Where are the electrons of Es⁴²⁺?

The einsteinium ion Es⁴²⁺ has 57 electrons and a fixed nucleus, with H = Σᵢ(−½∇ᵢ² − 99/rᵢ) + W (continuum, nonrelativistic, atomic units), where W sums 1/rᵢⱼ over 1596 pairs. Let n count the electrons within R of the nucleus. Bound ⟨n⟩ in an exact ground state, of energy E, for R = 0.02, 0.069, 0.18, 0.33 and 0.52 bohr.

Bounds are rounded outwards (lower ones down, upper ones up). The gap and percentages come from the printed numbers.

The Hartree–Fock determinant [Kr] 4d¹⁰ 4f¹¹ ⁴I° gives E ≤ −29574. So for any number t, a lower bound L on H + tn gives, in the ground state, t⟨n⟩ ≥ L − E ≥ L + 29574. Smearing the 57 electrons to Gaussians of width s lowers their repulsion, and their difference from a screening charge (charges q shaped like exp(−r²/a²)) has a positive Coulomb energy. Dropping that square gives Onsager's inequality W ≥ Σᵢu(rᵢ) − D, with u(r) = maxₛ[Σq erf(r/√(a² + s²))/r − 1/(√(2π)s)] and D = ΣΣqq′/√(π(a² + a′²)). That leaves independent electrons, whose lowest levels we add up. At t = 0, (q, a) = (1.6, 0.014), (5.6, 0.041), (15.6, 0.1), (34.2, 0.26) gives D ≤ 7787.28 (the unrounded sum of self-energies near 72.9, 305, 971, 1795 and cross terms near 233, 279, 237, 912, 821, 2161). At a few radii, with one term for each Gaussian and the smeared electron's self-energy last, adding the terms as rounded:

r | best s | u(r) | screened charge 99 − ru
0.01 | 0.011 | 92 + 146 + 174 + 148 − 36 = 524 | 93.8
0.02 | 0.013 | 69 + 137 + 172 + 148 − 31 = 495 | 89.1
0.05 | 0.022 | 31.8 + 97.6 + 159.2 + 146.1 − 18.1 = 416.6 | 78.2
0.1 | 0.035 | 16.0 + 55.5 + 127.6 + 140.3 − 11.4 = 328.0 | 66.2
0.2 | 0.061 | 8.0 + 28.0 + 76.8 + 121.5 − 6.5 = 227.8 | 53.4
0.5 | 0.16 | 3.20 + 11.20 + 31.19 + 66.99 − 2.49 = 110.09 | 44.0

Lower bounds on the filled levels of −½∇² − 99/r + u are 1s² −4391.85, 2s² −827.88, 2p⁶ −807.00, 3s² −258.82, 3p⁶ −248.07, 3d¹⁰ −227.43, 4s² −107.69, 4p⁶ −102.50, 4d¹⁰ −92.70, 4f¹¹ −79.35, so E ≥ −22192.05 − 7787.28 ≥ −29980. That gap, 406 or 1.4% of the upper bound's size, gets divided by t, so t can't be small, while a large t distorts the atom.

The term tn is a barrier of radius R for t > 0, which bounds the count from below, and a well for t < 0, which bounds it from above. The screening is refitted each time. The table has the best t tried from a round series, and, if that gives information, a smaller and a larger one.

R | t | L | count
0.02 | 1000 | −28090 | ≥ 1.4
0.02 | 2000 | −26393 | ≥ 1.5
0.02 | 5000 | −22753 | ≥ 1.3
0.02 | −1000 | −32076 | ≤ 2.6
0.02 | −2000 | −34413 | ≤ 2.5
0.02 | −5000 | −43656 | ≤ 2.9
0.069 | 200 | −28043 | ≥ 7.6
0.069 | 500 | −25503 | ≥ 8.1
0.069 | 1000 | −22554 | ≥ 7.0
0.069 | −150 | −31568 | ≤ 13.3
0.069 | −300 | −33289 | ≤ 12.4
0.069 | −700 | −38650 | ≤ 13.0
0.18 | 70 | −28082 | ≥ 21.3
0.18 | 150 | −26123 | ≥ 23.0
0.18 | 300 | −23413 | ≥ 20.5
0.18 | −50 | −31445 | ≤ 37.5
0.18 | −100 | −33023 | ≤ 34.5
0.18 | −200 | −36628 | ≤ 35.3
0.33 | 30 | −28663 | ≥ 30.3
0.33 | 70 | −27157 | ≥ 34.5
0.33 | 150 | −24646 | ≥ 32.8
0.33 | −70 | −33486 | ≤ 55.9
0.33 | −150 | −37800 | ≤ 54.9
0.33 | −300 | −46131 | ≤ 55.2
0.52 | 20 | −28864 | ≥ 35.5
0.52 | 50 | −27296 | ≥ 45.5
0.52 | 100 | −25287 | ≥ 42.8
0.52 | −1000 | −86901 | ≤ 57.4 (no information)

For the barrier of height 2000 and radius 0.02, (q, a) = (1.4, 0.016), (5.4, 0.044), (15.4, 0.1), (34.7, 0.26) gives D ≤ 7565.10 and, per electron, the lower bounds 1s² −3044.19, 2p⁶ −751.40, 2s² −718.52, 3s² −235.21, 3p⁶ −234.33, 3d¹⁰ −230.53, 4s² −100.82, 4p⁶ −98.46, 4d¹⁰ −93.67, 4f¹¹ −80.29, so H + tn ≥ −18827.81 − 7565.10 ≥ −26393. Hence ⟨n⟩ ≥ (−26393 + 29574)/2000 ≥ 1.5.

For the well of depth 2000 and radius 0.02, (q, a) = (1.9, 0.014), (5.3, 0.035), (15.1, 0.097), (34.4, 0.25) gives D ≤ 8051.89 and, per electron, the lower bounds 1s² −5951.68, 2p⁶ −924.02, 2s² −900.96, 3p⁶ −275.09, 3s² −273.83, 3d¹⁰ −224.28, 4s² −112.20, 4p⁶ −110.49, 4d¹⁰ −91.95, 4f¹¹ −78.49, so H + tn ≥ −26360.63 − 8051.89 ≥ −34413. Hence ⟨n⟩ ≤ (−34413 + 29574)/(−2000) ≤ 2.5.

Taking the best rows, and that the count lies between 0 and 57:

R | subshells with ⟨r⟩ < R | determinant's count | certified count | enclosed charge 99 − ⟨n⟩
0.02 | 1s | 2.0 | 1.5 to 2.5 | 96.5 to 97.5
0.069 | 1s 2s 2p | 10.1 | 8.1 to 12.4 | 86.6 to 90.9
0.18 | 1s 2s 2p 3s 3p 3d | 28.0 | 23.0 to 34.5 | 64.5 to 76.0
0.33 | 1s 2s 2p 3s 3p 3d 4s 4p 4d 4f | 45.7 | 34.5 to 54.9 | 44.1 to 64.5
0.52 | 1s 2s 2p 3s 3p 3d 4s 4p 4d 4f | 56.0 | 45.5 to 57.0 | 42.0 to 53.5

The intervals span 50%, 43%, 41%, 45% and 21% of the determinant's counts. On average at most 11.5 electrons lie beyond 0.52 bohr.